# Second-order perturbation theory made rigorous with dressed annihilators: one N–H σ bond and one N–O σ bond of oxaziridine

Oxaziridine (CH₃NO, SMILES C1NO1). Bond lengths in Å: N–O 1.42; N–H6 1.02. We keep 4 electrons in 4 localized RHF/cc-pVDZ orbitals, and freeze the other 20. Filled in the mean field: 1 = σ(N–O), 2 = σ(N–H6). Empty: 3 = σ*(N–O), 4 = σ*(N–H6).

H = Σ h_pq E_pq + ½ Σ (pq|rs) (E_pq E_rs − δ_qr E_ps), where E_pq = a†_p↑ a_q↑ + a†_p↓ a_q↓. It is defined by these rounded integrals, in millihartree, with h_pq = h_qp and (pq|rs) = (qp|rs) = (rs|pq). Any others are zero.
h11 = −2556, h22 = −2515, h33 = −1707, h44 = −1457, h12 = −167, h13 = −184, h14 = −28, h23 = −73, h24 = −248, h34 = −41
(11|11) = 752, (11|22) = 451, (11|33) = 684, (11|44) = 417, (22|22) = 785, (22|33) = 492, (22|44) = 680, (33|33) = 690, (33|44) = 458, (44|44) = 656
(12|12) = 20, (13|13) = 197, (14|14) = 13, (23|23) = 29, (24|24) = 168, (34|34) = 23
(11|12) = 31, (11|13) = −44, (11|14) = −3, (11|23) = 37, (11|24) = 100, (11|34) = 12, (22|12) = 12, (22|13) = 125, (22|14) = 22, (22|23) = 8, (22|24) = 59, (33|12) = 21, (33|13) = 4, (33|14) = −6, (33|23) = 24, (33|24) = 126, (44|12) = 5, (44|13) = 113, (44|14) = 17, (44|23) = 1, (44|24) = 18, (44|34) = −6
(12|13) = 9, (12|14) = 11, (12|23) = 22, (12|24) = 12, (12|34) = 16, (13|14) = 9, (13|23) = −2, (13|24) = 54, (13|34) = −12, (14|23) = 14, (14|24) = −7, (14|34) = 15, (23|24) = 5, (23|34) = 22, (24|34) = −7

Proved bounds are rounded outwards, and the gaps between them come from the printed numbers. Means, estimates and other approximate numbers below are rounded one at a time, so a list of them can miss its exact total in the last digit, and one that shows as zero may just be small.

The aim is to bound the lowest energy E of 4 electrons from below. The plan, which follows Hastings, is to square operators that annihilate the ground state to first order in the repulsion. Write E12 for E_pq with p = 1 and q = 2, n1 = E11, T12 = E12 + E21, a1 = a_1↑ and |A|² = A†A.

## Normal order about the mean field

The mean-field determinant Φ = |2200⟩ has the energy −6841, which is worked out below. Let i and j run over its filled orbitals and a and b over its empty ones, and count holes and excited electrons by x1 = 2 − n1, x2 = 2 − n2, x3 = n3 and x4 = n4. Then
H = −6841 + F + V + V† + W,
where V = ½ Σ (ia|jb) E_ai E_bj excites two electrons:
V = 98.5 E31² + 9 E31E41 − 2 E31E32 + 54 E31E42 + 6.5 E41² + 14 E41E32 − 7 E41E42 + 14.5 E32² + 5 E32E42 + 84 E42²
W is the rest of the repulsion, written with operators X_pq (p ≤ q) that give zero on Φ: the de-excitations E_ia, the T_ij and T_ab, and δn_p, which is n_p less its value in Φ. It is Σ (pq|rs) X_pq† X_rs, with a factor ½ on each term in which neither X is a de-excitation. That leaves a one-electron operator F. It is the Fock operator, measured from Φ,
922 x1 + 848 x2 + 419 x3 + 556 x4 − 124 T12 + T14 − 31 T34
less the self-repulsion that W gives to a single hole or excited electron, which is ½ Σ_k (ik|kj) or ½ Σ_c (ac|cb), summed over the orbitals on its own side:
F = 536 x1 + 445.5 x2 + 62.5 x3 + 216.5 x4 − 102.5 T12 + T14 − 28 T34

## A trial state

H is small enough to diagonalize numerically, so we use the ground state and its energy to choose a short trial state, allowing up to seven configurations and 26 determinants in all. For an upper bound, mix these configurations, where |↑↓02⟩ means a†_1↑ a†_2↓ a†_4↑ a†_4↓ acting on the vacuum, and so on:
φ1 = |2200⟩
φ2 = |0220⟩
φ3 = |2002⟩
φ4 = |↑↑↓↓⟩ + |↑↓↑↓⟩ − 2|↑↓↓↑⟩ − 2|↓↑↑↓⟩ + |↓↑↓↑⟩ + |↓↓↑↑⟩
φ5 = |0022⟩
φ6 = |2020⟩
φ7 = |↑↓02⟩ − |↓↑02⟩
The determinant |2200⟩ has the energy −2·2556 − 2·2515 + 752 + 785 + 4·451 − 2·20 = −6841. By the Slater–Condon rules, the lower triangle of ⟨φi|H + 6841|φj⟩ is
φ1: 0
φ2: 197, 1782
φ3: 168, 0, 1865
φ4: −324, −228, −228, 23400
φ5: 0, 168, 197, −324, 3645
φ6: 29, 20, 23, 96, 13, 2099
φ7: 14, 0, −238, −240, −4, 0, 3992
Take ψ = 100 φ1 − 11 φ2 − 9 φ3 + φ4 + φ5 − φ6 − φ7. Then ⟨ψ|H + 6841|ψ⟩ = −411307 and ⟨ψ|ψ⟩ = 10218, so E ≤ −6841 − 411307/10218 ≤ −6881.2.

For comparison, second-order perturbation theory lowers the energy by Σ (ia|jb)(2 (ia|jb) − (ib|ja))/(ε_a + ε_b − ε_i − ε_j). With the diagonal of the Fock matrix as ε, and one term for each set of orbitals, that is 38809/2682 + 162/2819 + 8/2608 + 9424/2745 + 169/2956 + 98/2882 + 841/2534 + 50/2671 + 28224/2808 ≈ 28.5. It is an estimate, and not a bound in either direction.

## Dropping the rest of the repulsion

W gives zero on Φ, so dropping it costs nothing at first order. But it has to be nonnegative, and the factor ½, or the rounding of the integrals, can spoil that. Here T12² has the coefficient 10, |E23|² has 29 and each of their cross terms 22, whose square is more than the product. Add a little of some |X|², and pay for that out of F, using |E_ia|² ≤ x_i + x_a, δn_p² ≤ 2 x_p, and T_pq² ≤ 2 x_p + 2 x_q for two filled or two empty orbitals. Where W has some to spare, it can give to F instead, because an integer q has q² ≥ ±q. We tune these amounts numerically for the best bound, together with the weights of the squares in the next section.

Since the δn add up to zero, δn4 can be eliminated, and an exact Cholesky factorization of the coefficients then shows that
W + 10 δn4² + 7 T12² + 11|E14|² + 22|E23|² + 7 T34² − 16 δn1² − 22 δn2² ≥ 0.
The terms after W are at most 9 x1 + 14 x2 + 36 x3 + 45 x4, which comes out of F.

## Dressing the annihilators

To first order the ground state is (1 − ½ Σ t_iajb E_ai E_bj) Φ, for some amplitudes t. To that order it is annihilated by a_a + θ_a and by a_i† + θ_i, where
θ_a = Σ t_iajb a_i E_bj (summed over i, j, b) and θ_i = −Σ t_iajb a_a† E_bj (summed over a, j, b).
Square each of these with a weight w_p, and add its partner w_p |θ_p†|², and the same for spin down. The squares contain w_p x_p, which comes out of F. Their cross terms add up to exactly V + V† if
t_iajb = (ia|jb)/(w_i + w_a + w_j + w_b).
What remains is the anticommutator w_p (θ†θ + θθ†), in which the partner has cancelled the terms with six fermion operators. To bound it, expand θ = Σ c_m m, where each m is a different product of three operators that create holes or excited electrons. Each m†m + mm† is at most 1. If m and m′ have no factor in common, m† anticommutes with m′. If they share one or two factors, their cross terms are at most ½ |c c′| or |c c′| times the number of holes and excited electrons in the spin orbitals that they don't share.

The constants add up to the second-order formula with w_a in place of ε_a and −w_i in place of ε_i, so the weights should be as large as F allows. Its coefficients of x, after paying for W, are (527, 431.5, 26.5, 171.5). There are as many holes as excited electrons, so a chemical potential can move any amount from one side to the other. Only the sums w_i + w_a matter, and the tightest limit is about w2 + w3 ≤ 458. It can be worth exceeding a limit, but then the leftover one-electron operator goes negative, and that is paid for below. To avoid that, some must also be kept back for the cross terms, and a term b T_pq between two filled or two empty orbitals needs the amounts kept back from them to have a product of about b² or more. We alternate between tuning and adjusting what is kept back for the cross terms, and stop after three adjustments. Tuning the weights numerically, together with the changes to W, gives
w1 = 258, w2 = 137, w3 = 137, w4 = 269
The second-order formula then gives 38809/790 + 162/922 + 8/669 + 9424/801 + 169/1054 + 98/933 + 841/548 + 50/680 + 28224/812 ≈ 97.7.
With Σ for the sum over the two spins, and rounding up,
θ1 = −(197/790) a3†E31 − (9/922) a3†E41 + (2/669) a3†E32 − (54/801) a3†E42 − (9/922) a4†E31 − (13/1054) a4†E41 − (14/801) a4†E32 + (7/933) a4†E42
258 Σ (θ1†θ1 + θ1θ1†) ≤ 36.1 + 5.2 x1 + 6.4 x2 + 7.7 x3 + 8.4 x4
θ2 = (2/669) a3†E31 − (14/801) a3†E41 − (29/548) a3†E32 − (5/680) a3†E42 − (54/801) a4†E31 + (7/933) a4†E41 − (5/680) a4†E32 − (168/812) a4†E42
137 Σ (θ2†θ2 + θ2θ2†) ≤ 14.6 + 3.5 x1 + 2.8 x2 + 5.3 x3 + 5 x4
θ3 = (197/790) a1E31 + (9/922) a1E41 − (2/669) a1E32 + (54/801) a1E42 − (2/669) a2E31 + (14/801) a2E41 + (29/548) a2E32 + (5/680) a2E42
137 Σ (θ3†θ3 + θ3θ3†) ≤ 19.9 + 5.5 x1 + 5.8 x2 + 3.3 x3 + 4 x4
θ4 = (9/922) a1E31 + (13/1054) a1E41 + (14/801) a1E32 − (7/933) a1E42 + (54/801) a2E31 − (7/933) a2E41 + (5/680) a2E32 + (168/812) a2E42
269 Σ (θ4†θ4 + θ4θ4†) ≤ 27.3 + 7.5 x1 + 6.8 x2 + 6.1 x3 + 4.8 x4

Subtracting all this leaves the one-electron operator
247.3 x1 + 272.7 x2 − 132.9 x3 − 119.7 x4 − 102.5 T12 + T14 − 28 T34
It is zero in Φ. Filling the lowest eigenvectors of its matrix, with their eigenvalues bounded in exact arithmetic, shows that it is never below −0.3. Hence
E ≥ −6841 − 36.1 − 14.6 − 19.9 − 27.3 − 0.3 = −6939.2

The lower bound is at most 58.0 below the upper bound. Evaluating each nonnegative part in ψ shows where that slack lies.

| part | slack |
| --- | --- |
| the squares of the dressed operators | 33.7 |
| their partners | 1.0 |
| the bounds on the anticommutators | 2.2 |
| the dropped W, and the bounds on the terms added to it | 15.4 |
| the leftover one-electron operator | 5.6 |
| rounding of the total and of the rows above | 0.1 |

We also tried keeping parts of |E13|² and |E24|² back from W and dressing them too, but that raised the bound by only about 2.2, so we stay with the simpler proof. For such a try we roughly estimate each de-excitation's gain, and take up to four, in the order of their orbitals, from those whose estimates are over 8% of the largest.

## Result

So −6939.2 ≤ E ≤ −6881.2 is proved for this Hamiltonian. The window is 58.0 millihartree wide, against the 40.2 by which the upper bound lies below the mean-field determinant. Diagonalizing in floating point gives E ≈ −6881.9, which isn't part of the proof.

# The same method for one N–H σ bond and one N–O σ bond of oxaziridine with its N–O bond stretched to 1.60 Å

Oxaziridine (CH₃NO, SMILES C1NO1), with its N–O bond stretched from 1.42 to 1.60 Å. Bond lengths in Å: N–H6 1.02. We keep 4 electrons in 4 localized RHF/cc-pVDZ orbitals, and freeze the other 20. Filled in the mean field: 1 = σ(N–O), 2 = σ(N–H6). Empty: 3 = σ*(N–O), 4 = σ*(N–H6).

H = Σ h_pq E_pq + ½ Σ (pq|rs) (E_pq E_rs − δ_qr E_ps), where E_pq = a†_p↑ a_q↑ + a†_p↓ a_q↓. It is defined by these rounded integrals, in millihartree, with h_pq = h_qp and (pq|rs) = (qp|rs) = (rs|pq). Any others are zero.
h11 = −2309, h22 = −2479, h33 = −1716, h44 = −1413, h12 = −131, h13 = −190, h14 = −24, h23 = −64, h24 = −218, h34 = −36
(11|11) = 666, (11|22) = 426, (11|33) = 611, (11|44) = 390, (22|22) = 788, (22|33) = 486, (22|44) = 681, (33|33) = 640, (33|44) = 447, (44|44) = 657
(12|12) = 19, (13|13) = 187, (14|14) = 10, (23|23) = 31, (24|24) = 167, (34|34) = 21
(11|12) = 25, (11|13) = −50, (11|23) = 31, (11|24) = 85, (11|34) = 12, (22|12) = 8, (22|13) = 131, (22|14) = 16, (22|23) = 8, (22|24) = 59, (22|34) = −1, (33|12) = 18, (33|13) = 16, (33|14) = −1, (33|23) = 20, (33|24) = 120, (33|34) = 1, (44|12) = 2, (44|13) = 117, (44|14) = 13, (44|23) = 2, (44|24) = 14, (44|34) = −6
(12|13) = 5, (12|14) = 10, (12|23) = 22, (12|24) = 9, (12|34) = 15, (13|14) = 7, (13|23) = −2, (13|24) = 55, (13|34) = −9, (14|23) = 14, (14|24) = −5, (14|34) = 13, (23|24) = 4, (23|34) = 22, (24|34) = −5

The aim is to bound the lowest energy E of 4 electrons from below.

## Normal order about the mean field

The mean-field determinant Φ = |2200⟩ has the energy −6456, which is worked out below. Let i and j run over its filled orbitals and a and b over its empty ones, and count holes and excited electrons by x1 = 2 − n1, x2 = 2 − n2, x3 = n3 and x4 = n4. Then
H = −6456 + F + V + V† + W,
where V = ½ Σ (ia|jb) E_ai E_bj excites two electrons:
V = 93.5 E31² + 7 E31E41 − 2 E31E32 + 55 E31E42 + 5 E41² + 14 E41E32 − 5 E41E42 + 15.5 E32² + 4 E32E42 + 83.5 E42²
W is the rest of the repulsion, written with operators X_pq (p ≤ q) that give zero on Φ: the de-excitations E_ia, the T_ij and T_ab, and δn_p, which is n_p less its value in Φ. That leaves a one-electron operator F. It is the Fock operator, measured from Φ,
810 x1 + 858 x2 + 260 x3 + 552 x4 − 98 T12 − T14 + T23 + T24 − 25 T34
less the self-repulsion that W gives to a single hole or excited electron, which is ½ Σ_k (ik|kj) or ½ Σ_c (ac|cb), summed over the orbitals on its own side:
F = 467.5 x1 + 454.5 x2 − 70.5 x3 + 213 x4 − 81.5 T12 − T14 + T23 + T24 − 22.5 T34

## A trial state

H is small enough to diagonalize numerically, so we use the ground state and its energy to choose a short trial state, allowing up to seven configurations and 26 determinants in all. For an upper bound, mix these configurations, where |↑↓20⟩ means a†_1↑ a†_2↓ a†_3↑ a†_3↓ acting on the vacuum, and so on:
φ1 = |2200⟩
φ2 = |0220⟩
φ3 = |2002⟩
φ4 = |↑↑↓↓⟩ + |↑↓↑↓⟩ − 2|↑↓↓↑⟩ − 2|↓↑↑↓⟩ + |↓↑↓↑⟩ + |↓↓↑↑⟩
φ5 = |0022⟩
φ6 = |2020⟩
φ7 = |↑↓20⟩ − |↓↑20⟩
The determinant |2200⟩ has the energy −2·2309 − 2·2479 + 666 + 788 + 4·426 − 2·19 = −6456. By the Slater–Condon rules, the lower triangle of ⟨φi|H + 6456|φj⟩ is
φ1: 0
φ2: 187, 1376
φ3: 167, 0, 1875
φ4: −330, −240, −240, 20832
φ5: 0, 167, 187, −330, 3241
φ6: 31, 19, 21, 90, 10, 1782
φ7: 4, −170, 0, −186, −10, −136, 2594
Take ψ = 200 φ1 − 26 φ2 − 17 φ3 + 3 φ4 + 3 φ5 − 3 φ6 − 2 φ7. Then ⟨ψ|H + 6456|ψ⟩ = −1804478 and ⟨ψ|ψ⟩ = 41099, so E ≤ −6456 − 1804478/41099 ≤ −6499.9.

For comparison, second-order perturbation theory lowers the energy by Σ (ia|jb)(2 (ia|jb) − (ib|ja))/(ε_a + ε_b − ε_i − ε_j). With the diagonal of the Fock matrix as ε, and one term for each set of orbitals, that is 34969/2140 + 98/2432 + 8/2188 + 9804/2480 + 100/2724 + 50/2772 + 961/2236 + 32/2528 + 27889/2820 ≈ 30.7.

## Dropping the rest of the repulsion

W gives zero on Φ, so dropping it costs nothing at first order. But it has to be nonnegative, and the factor ½, or the rounding of the integrals, can spoil that. Here T12² has the coefficient 9.5, |E23|² has 31 and each of their cross terms 22, whose square is more than the product. Add a little of some |X|², and pay for that out of F, using |E_ia|² ≤ x_i + x_a, δn_p² ≤ 2 x_p, and T_pq² ≤ 2 x_p + 2 x_q for two filled or two empty orbitals. Where W has some to spare, it can give to F instead, because an integer q has q² ≥ ±q.

Since the δn add up to zero, δn4 can be eliminated, and an exact Cholesky factorization of the coefficients then shows that
W + 11 δn4² + 6 T12² + 10|E14|² + 20|E23|² + 7 T34² − 4 δn1² − 22 δn2² − 5 δn3² ≥ 0.
The terms after W are at most 18 x1 + 10 x2 + 29 x3 + 46 x4, which comes out of F.

## Dressing the annihilators

The constants add up to the second-order formula with w_a in place of ε_a and −w_i in place of ε_i, so the weights should be as large as F allows. Its coefficients of x, after paying for W, are (449.5, 444.5, −99.5, 167). Only the sums w_i + w_a matter, and the tightest limit is about w2 + w3 ≤ 345. It can be worth exceeding a limit, but then the leftover one-electron operator goes negative, and that is paid for below. Tuning the weights numerically, together with the changes to W, gives
w1 = 157, w2 = 72, w3 = 72, w4 = 310
The second-order formula then gives 34969/458 + 98/696 + 8/373 + 9804/611 + 100/934 + 50/849 + 961/288 + 32/526 + 27889/764 ≈ 132.6.
With Σ for the sum over the two spins, and rounding up,
θ1 = −(187/458) a3†E31 − (7/696) a3†E41 + (2/373) a3†E32 − (55/611) a3†E42 − (7/696) a4†E31 − (10/934) a4†E41 − (14/611) a4†E32 + (5/849) a4†E42
157 Σ (θ1†θ1 + θ1θ1†) ≤ 56.6 + 6.6 x1 + 7.9 x2 + 8.9 x3 + 9.7 x4
θ2 = (2/373) a3†E31 − (14/611) a3†E41 − (31/288) a3†E32 − (4/526) a3†E42 − (55/611) a4†E31 + (5/849) a4†E41 − (4/526) a4†E32 − (167/764) a4†E42
72 Σ (θ2†θ2 + θ2θ2†) ≤ 10.5 + 3 x1 + 2.4 x2 + 5 x3 + 4.6 x4
θ3 = (187/458) a1E31 + (7/696) a1E41 − (2/373) a1E32 + (55/611) a1E42 − (2/373) a2E31 + (14/611) a2E41 + (31/288) a2E32 + (4/526) a2E42
72 Σ (θ3†θ3 + θ3θ3†) ≤ 27.6 + 7.4 x1 + 7.8 x2 + 3.8 x3 + 4.5 x4
θ4 = (7/696) a1E31 + (10/934) a1E41 + (14/611) a1E32 − (5/849) a1E42 + (55/611) a2E31 − (5/849) a2E41 + (4/526) a2E32 + (167/764) a2E42
310 Σ (θ4†θ4 + θ4θ4†) ≤ 38 + 11.5 x1 + 10.1 x2 + 10.1 x3 + 7.4 x4

Subtracting all this leaves the one-electron operator
264 x1 + 344.3 x2 − 199.3 x3 − 169.2 x4 − 81.5 T12 − T14 + T23 + T24 − 22.5 T34
It is zero in Φ. Filling the lowest eigenvectors of its matrix, with their eigenvalues bounded in exact arithmetic, shows that it is never below −1.1. Hence
E ≥ −6456 − 56.6 − 10.5 − 27.6 − 38 − 1.1 = −6589.8

The lower bound is at most 89.9 below the upper bound.

| part | slack |
| --- | --- |
| the squares of the dressed operators | 58.6 |
| their partners | 1.9 |
| the bounds on the anticommutators | 3.3 |
| the dropped W, and the bounds on the terms added to it | 20.0 |
| the leftover one-electron operator | 6.1 |

We also tried keeping parts of |E13|² and |E24|² back from W and dressing them too, but that raised the bound by only about 3.3, so we stay with the simpler proof.

## Result

So −6589.8 ≤ E ≤ −6499.9 is proved for this Hamiltonian. The window is 89.9 millihartree wide, against the 43.9 by which the upper bound lies below the mean-field determinant. Diagonalizing in floating point gives E ≈ −6500.7, which isn't part of the proof.

# The same method for 4 electrons in 4 orbitals of oxaziridine with its N–O bond stretched to 1.80 Å

Oxaziridine (CH₃NO, SMILES C1NO1), with its N–O bond stretched from 1.42 to 1.80 Å. Bond lengths in Å: C–N 1.43; C–O 1.39; N–H6 1.02. We keep 4 electrons in 4 localized RHF/cc-pVDZ orbitals, and freeze the other 20. Filled in the mean field: 1 = σ(C–N–O), 2 = σ(N–H6). Empty: 3 = σ*(N–O), 4 = σ*(N–H6).

H = Σ h_pq E_pq + ½ Σ (pq|rs) (E_pq E_rs − δ_qr E_ps), where E_pq = a†_p↑ a_q↑ + a†_p↓ a_q↓. It is defined by these rounded integrals, in millihartree, with h_pq = h_qp and (pq|rs) = (qp|rs) = (rs|pq). Any others are zero.
h11 = −2266, h22 = −2407, h33 = −1723, h44 = −1346, h12 = −91, h13 = −139, h14 = −17, h23 = −55, h24 = −183, h34 = −32
(11|11) = 650, (11|22) = 381, (11|33) = 537, (11|44) = 349, (22|22) = 789, (22|33) = 486, (22|44) = 680, (33|33) = 600, (33|44) = 444, (44|44) = 657
(12|12) = 13, (13|13) = 138, (14|14) = 6, (23|23) = 32, (24|24) = 167, (34|34) = 20
(11|12) = 12, (11|13) = −76, (11|14) = 1, (11|23) = 25, (11|24) = 66, (11|34) = 9, (22|12) = 5, (22|13) = 117, (22|14) = 10, (22|23) = 7, (22|24) = 59, (22|34) = −1, (33|12) = 10, (33|13) = 30, (33|14) = 2, (33|23) = 16, (33|24) = 118, (33|34) = 1, (44|12) = 2, (44|13) = 103, (44|14) = 8, (44|23) = 3, (44|24) = 12, (44|34) = −4
(12|13) = 3, (12|14) = 7, (12|23) = 19, (12|24) = 4, (12|34) = 13, (13|14) = 4, (13|23) = −2, (13|24) = 48, (13|34) = −3, (14|23) = 11, (14|24) = −2, (14|34) = 11, (23|24) = 2, (23|34) = 23, (24|34) = −3

The aim is to bound the lowest energy E of 4 electrons from below.

## Normal order about the mean field

The mean-field determinant Φ = |2200⟩ has the energy −6409, which is worked out below. Let i and j run over its filled orbitals and a and b over its empty ones, and count holes and excited electrons by x1 = 2 − n1, x2 = 2 − n2, x3 = n3 and x4 = n4. Then
H = −6409 + F + V + V† + W,
where V = ½ Σ (ia|jb) E_ai E_bj excites two electrons:
V = 69 E31² + 4 E31E41 − 2 E31E32 + 48 E31E42 + 3 E41² + 11 E41E32 − 2 E41E42 + 16 E32² + 2 E32E42 + 83.5 E42²
W is the rest of the repulsion, written with operators X_pq (p ≤ q) that give zero on Φ: the de-excitations E_ia, the T_ij and T_ab, and δn_p, which is n_p less its value in Φ. That leaves a one-electron operator F. It is the Fock operator, measured from Φ,
867 x1 + 869 x2 + 153 x3 + 539 x4 − 74 T12 − T23 + T24 − 22 T34
less the self-repulsion that W gives to a single hole or excited electron, which is ½ Σ_k (ik|kj) or ½ Σ_c (ac|cb), summed over the orbitals on its own side:
F = 535.5 x1 + 468 x2 − 157 x3 + 200.5 x4 − 65.5 T12 − T23 + T24 − 20.5 T34

## A trial state

H is small enough to diagonalize numerically, so we use the ground state and its energy to choose a short trial state, allowing up to seven configurations and 26 determinants in all. For an upper bound, mix these configurations, where |↑2↓0⟩ means a†_1↑ a†_2↑ a†_2↓ a†_3↓ acting on the vacuum, and so on:
φ1 = |2200⟩
φ2 = |2002⟩
φ3 = |0220⟩
φ4 = |↑↑↓↓⟩ + |↑↓↑↓⟩ − 2|↑↓↓↑⟩ − 2|↓↑↑↓⟩ + |↓↑↓↑⟩ + |↓↓↑↑⟩
φ5 = |2020⟩
φ6 = |↑2↓0⟩ − |↓2↑0⟩
φ7 = |0022⟩
The determinant |2200⟩ has the energy −2·2266 − 2·2407 + 650 + 789 + 4·381 − 2·13 = −6409. By the Slater–Condon rules, the lower triangle of ⟨φi|H + 6409|φj⟩ is
φ1: 0
φ2: 167, 1876
φ3: 138, 0, 1418
φ4: −288, −210, −210, 20100
φ5: 32, 20, 13, 78, 1553
φ6: 0, 0, 212, −318, −38, 1518
φ7: 0, 138, 167, −288, 6, 0, 3264
Take ψ = 200 φ1 − 17 φ2 − 19 φ3 + 3 φ4 − 4 φ5 + 3 φ6 + 2 φ7. Then ⟨ψ|H + 6409|ψ⟩ = −1301096 and ⟨ψ|ψ⟩ = 40796, so E ≤ −6409 − 1301096/40796 ≤ −6440.8.

For comparison, second-order perturbation theory lowers the energy by Σ (ia|jb)(2 (ia|jb) − (ib|ja))/(ε_a + ε_b − ε_i − ε_j). With the diagonal of the Fock matrix as ε, and one term for each set of orbitals, that is 19044/2040 + 32/2426 + 8/2042 + 7588/2428 + 36/2812 + 8/2814 + 1024/2044 + 8/2430 + 27889/2816 ≈ 22.9.

## Dropping the rest of the repulsion

W gives zero on Φ, so dropping it costs nothing at first order. But it has to be nonnegative, and the factor ½, or the rounding of the integrals, can spoil that. Here |E23|² has the coefficient 32, T34² has 10 and each of their cross terms 23, whose square is more than the product. Add a little of some |X|², and pay for that out of F, using |E_ia|² ≤ x_i + x_a, δn_p² ≤ 2 x_p, and T_pq² ≤ 2 x_p + 2 x_q for two filled or two empty orbitals. Where W has some to spare, it can give to F instead, because an integer q has q² ≥ ±q.

Since the δn add up to zero, δn4 can be eliminated, and an exact Cholesky factorization of the coefficients then shows that
W + 22 δn1² + 7 δn4² + 4 T12² + |E13|² + 10|E14|² + 23|E23|² + 7 T34² − 20 δn2² − 18 δn3² ≥ 0.
The terms after W are at most 63 x1 + 11 x2 + 20 x3 + 38 x4, which comes out of F.

## Dressing the annihilators

The constants add up to the second-order formula with w_a in place of ε_a and −w_i in place of ε_i, so the weights should be as large as F allows. Its coefficients of x, after paying for W, are (472.5, 457, −177, 162.5). Only the sums w_i + w_a matter, and the tightest limit is about w2 + w3 ≤ 280. It can be worth exceeding a limit, but then the leftover one-electron operator goes negative, and that is paid for below. Tuning the weights numerically, together with the changes to W, gives
w1 = 134, w2 = 65, w3 = 65, w4 = 384
The second-order formula then gives 19044/398 + 32/717 + 8/329 + 7588/648 + 36/1036 + 8/967 + 1024/260 + 8/579 + 27889/898 ≈ 94.7.
With Σ for the sum over the two spins, and rounding up,
θ1 = −(138/398) a3†E31 − (4/717) a3†E41 + (2/329) a3†E32 − (48/648) a3†E42 − (4/717) a4†E31 − (6/1036) a4†E41 − (11/648) a4†E32 + (2/967) a4†E42
134 Σ (θ1†θ1 + θ1θ1†) ≤ 34.7 + 4 x1 + 4.7 x2 + 4.8 x3 + 5.3 x4
θ2 = (2/329) a3†E31 − (11/648) a3†E41 − (32/260) a3†E32 − (2/579) a3†E42 − (48/648) a4†E31 + (2/967) a4†E41 − (2/579) a4†E32 − (167/898) a4†E42
65 Σ (θ2†θ2 + θ2θ2†) ≤ 7.7 + 2 x1 + 1.6 x2 + 3.6 x3 + 3.4 x4
θ3 = (138/398) a1E31 + (4/717) a1E41 − (2/329) a1E32 + (48/648) a1E42 − (2/329) a2E31 + (11/648) a2E41 + (32/260) a2E32 + (2/579) a2E42
65 Σ (θ3†θ3 + θ3θ3†) ≤ 18.8 + 5.7 x1 + 5.9 x2 + 2.5 x3 + 2.9 x4
θ4 = (4/717) a1E31 + (6/1036) a1E41 + (11/648) a1E32 − (2/967) a1E42 + (48/648) a2E31 − (2/967) a2E41 + (2/579) a2E32 + (167/898) a2E42
384 Σ (θ4†θ4 + θ4θ4†) ≤ 33.6 + 8.8 x1 + 7.6 x2 + 8.1 x3 + 5.9 x4

Subtracting all this leaves the one-electron operator
318 x1 + 372.2 x2 − 261 x3 − 239 x4 − 65.5 T12 − T23 + T24 − 20.5 T34
It is zero in Φ. Filling the lowest eigenvectors of its matrix, with their eigenvalues bounded in exact arithmetic, shows that it is never below −0.2. Hence
E ≥ −6409 − 34.7 − 7.7 − 18.8 − 33.6 − 0.2 = −6504

The lower bound is at most 63.2 below the upper bound.

| part | slack |
| --- | --- |
| the squares of the dressed operators | 41.7 |
| their partners | 0.9 |
| the bounds on the anticommutators | 1.7 |
| the dropped W, and the bounds on the terms added to it | 15.1 |
| the leftover one-electron operator | 3.7 |
| rounding of the total and of the rows above | 0.1 |

We also tried keeping parts of |E13|² and |E24|² back from W and dressing them too, but that didn't raise the bound, so we stay with the simpler proof.

## Result

So −6504.0 ≤ E ≤ −6440.8 is proved for this Hamiltonian. The window is 63.2 millihartree wide, against the 31.8 by which the upper bound lies below the mean-field determinant. Diagonalizing in floating point gives E ≈ −6441.5, which isn't part of the proof.